Exactly solvable pieces for the SU(3) Heisenberg model on a 1/4-depleted square lattice, J = (1, 2/3, 1, 1/4)

SU(3) spins, each with three colours, sit on an infinite square lattice with 1/4 of its sites removed. Its 2D cell has twelve sites (A1 to A4, B1 to B8), and B5(−1,0) is B5 shifted by (−1,0) cells. Each cell's 20 bonds form four symmetry classes:
class 1, J₁ = 1: A1–B1, A1–B3, A2–B2, A2–B4, A3–B5, A3–B7, A4–B6, A4–B8 (making three-site paths)
class 2, J₂ = 2/3: B1–B2, B3–B7, B4–B6, B5–B8 (making dimers)
class 3, J₃ = 1: A1–A2, A1–A3, A2–A4, A3–A4 (making squares)
class 4, J₄ = 1/4: B1–B5(−1,0), B2–B8(−1,0), B3–B4(0,−1), B6–B7(0,1) (making dimers)
H = Σ J Pᵢⱼ counts each bond once, and Pᵢⱼ swaps two sites' colours. Bound the ground-state energy per site, e.

Decimal bounds are rounded outwards (lower ones down, upper ones up). Gaps and percentages come from the printed numbers.

Let pₖ be the mean of ⟨P⟩ over class k. The classes have 2/3, 1/3, 1/3 and 1/3 bonds per site, so e = (2/3)p₁ + (2/9)p₂ + (1/3)p₃ + (1/12)p₄. An operator inequality on a small piece, averaged over its symmetry copies, constrains p₁, p₂, p₃ and p₄ in any state. Minimizing e under such constraints gives a lower bound. A piece's sites are numbered as listed. The sum C of all swaps within a set equals Σ (column − row) over the boxes of its Young diagram, which has at most three rows, and subsets' diagrams combine by the Littlewood–Richardson rule. Diagrams are given by row lengths, in the order of the C terms.

Single bonds allow −1 ≤ p₁, p₂, p₃, p₄ ≤ 1, so e ≥ −47/36, with the optimum p = (−1, −1, −1, −1).

Stars.
(a) On the three-arm star {A1, A2, B1, B3}, P₁₂+P₁₃+P₁₄ = C(1…4) − C(2…4) has minimum −2, at [2,1,1] [2,1] (C = −2, 0), and next −1, at [3,1] [3] (C = 2, 3). Its bonds 1–3, 1–4 (class 1) and 1–2 (class 3) give 2p₁ + p₃ ≥ −2, which the last optimum's −3 violates.
(b) The three-arm star {B1, A1, B2, B5(−1,0)} has the levels of (a). Its bonds 1–2 (class 1), 1–3 (class 2) and 1–4 (class 4) give p₁ + p₂ + p₄ ≥ −2, which the last optimum's −3 violates.
(c) On the four-arm star {A1, A2, A3, B1, B3}, P₁₂+P₁₃+P₁₄+P₁₅ = C(1…5) − C(2…5) has minimum −2, at [2,2,1] [2,2] (C = −2, 0) and [3,1,1] [3,1] (C = 0, 2), and next −1, at [4,1] [4] (C = 5, 6). Its bonds 1–4, 1–5 (class 1) and 1–2, 1–3 (class 3) give 2p₁ + 2p₃ ≥ −2, which the last optimum's −4 violates.
By p₂ ≥ −1, (a), (b) and (c), e = (5/36)p₂ + (1/4)(2p₁ + p₃) + (1/12)(p₁ + p₂ + p₄) + (1/24)(2p₁ + 2p₃) ≥ −5/36 − 1/2 − 1/6 − 1/12 = −8/9, now at p = (−1, −1, 0, 0).

Complete multipartite pieces.
(d) On the square {A1, B2, A2, B1} (opposite corners first), P₁₃+P₁₄+P₂₃+P₂₄ = C(1…4) − C(3,4) − C(1,2) has minimum −2, at [2,1,1] [2] [1,1] (C = −2, 1, −1) and [2,2] [2] [2] (C = 0, 1, 1), up to swapping like groups of sites, and next 0, for example at [2,1,1] [1,1] [1,1] (C = −2, −1, −1). Its bonds 1–4, 2–3 (class 1), 2–4 (class 2) and 1–3 (class 3) give 2p₁ + p₂ + p₃ ≥ −2, which the last optimum's −3 violates.
By (a), (b), (c) and (d), e = (1/9)(2p₁ + p₃) + (1/12)(p₁ + p₂ + p₄) + (1/24)(2p₁ + 2p₃) + (5/36)(2p₁ + p₂ + p₃) ≥ −2/9 − 1/6 − 1/12 − 5/18 = −3/4, now at p = (−1, 0, 0, −1).

Trial states give upper bounds.
A group of n sites, antisymmetrized in n colours, has P = −1 inside. Between groups of n and m sites with s colours in common, ⟨P⟩ = s/(nm).
Colour {A1, B1} with 1,2, {A2, B2} with 2,3, {A3, B5} with 1,3, {A4, B8} with 1,2, {B3, B7} with 2,3 and {B4, B6} with 1,3, and repeat in every cell. Then p₁ = (4 × (−1) + 4 × 1/4)/8 = −3/8, p₂ = (2 × (−1) + 2 × 1/4)/4 = −3/8, p₃ = 1/4 and p₄ = 1/4, so e ≤ −11/48 < −0.2291.
Colour {A1, B1, B3} with 1,2,3, {A2, B2, B4} with 1,2,3, {A3, B5, B7} with 1,2,3 and {A4, B6, B8} with 1,2,3, and repeat in every cell. Then p₁ = −1, p₂ = 1/3, p₃ = 1/3 and p₄ = 1/3, so e ≤ −49/108 < −0.4537.
Random colours have e = 47/108, and the second state gains 8/9 on that.

Each row keeps the pieces above it, except in the last column. Gaps run from the exact fractions above to the −49/108 of the second state, relative to that gain.
pieces added | inequalities kept for these pieces (the strongest for each left side) | e ≥ | gap | e ≥ from these and single bonds
single bonds | 8 | −1.3056 | 96% | −1.3056
stars | 9 | −0.8889 | 49% | −0.8889
complete multipartite pieces | 3 | −0.7500 | 33% | −0.8056
The last column also rests on:
  4p₃ ≥ −2, from equal weights on the square {A1, A4, A2, A3} (opposite corners first)
  for complete multipartite pieces, e = (2/9)p₁ + (1/12)p₄ + (1/36)(4p₃) + (2/9)(2p₁ + p₂ + p₃) ≥ −2/9 − 1/12 − 1/18 − 4/9 = −29/36
Of the inequalities kept in all rows together, seven aren't printed above, as no bound in the table needs them.

So −0.7500 ≤ e ≤ −0.4537. The second state leaves slack 1/3 in (a), 5/3 in (b), 2/3 in (c) and 2/3 in (d). Multiplied by 1/9, 1/12, 1/24 and 5/36, that is 13%, 47%, 9% and 31% of the gap of 8/27. With e ≤ −49/108, single bonds and the lettered inequalities force p₁ ≤ 0.278.

With unweighted pieces alone, the bound depends on the number of colours as follows:
colours | inequalities that decide | e ≥
2 | p₁ + p₂ ≥ −1 (two-arm star); 2p₁ + p₃ ≥ −1 (three-arm star); p₁ + p₂ + p₄ ≥ −1 (three-arm star); 2p₁ + 2p₃ ≥ −1 (four-arm star) | −4/9
3 | 2p₁ + p₃ ≥ −2 (three-arm star); p₁ + p₂ + p₄ ≥ −2 (three-arm star); 2p₁ + 2p₃ ≥ −2 (four-arm star); 2p₁ + p₂ + p₃ ≥ −2 (square) | −3/4
4 | p₁ ≥ −1 (bond); p₂ ≥ −1 (bond); p₄ ≥ −1 (bond); 2p₁ + 2p₃ ≥ −3 (four-arm star) | −41/36
5, 6 or 8 | p₁ ≥ −1 (bond); p₂ ≥ −1 (bond); p₃ ≥ −1 (bond); p₄ ≥ −1 (bond) | −47/36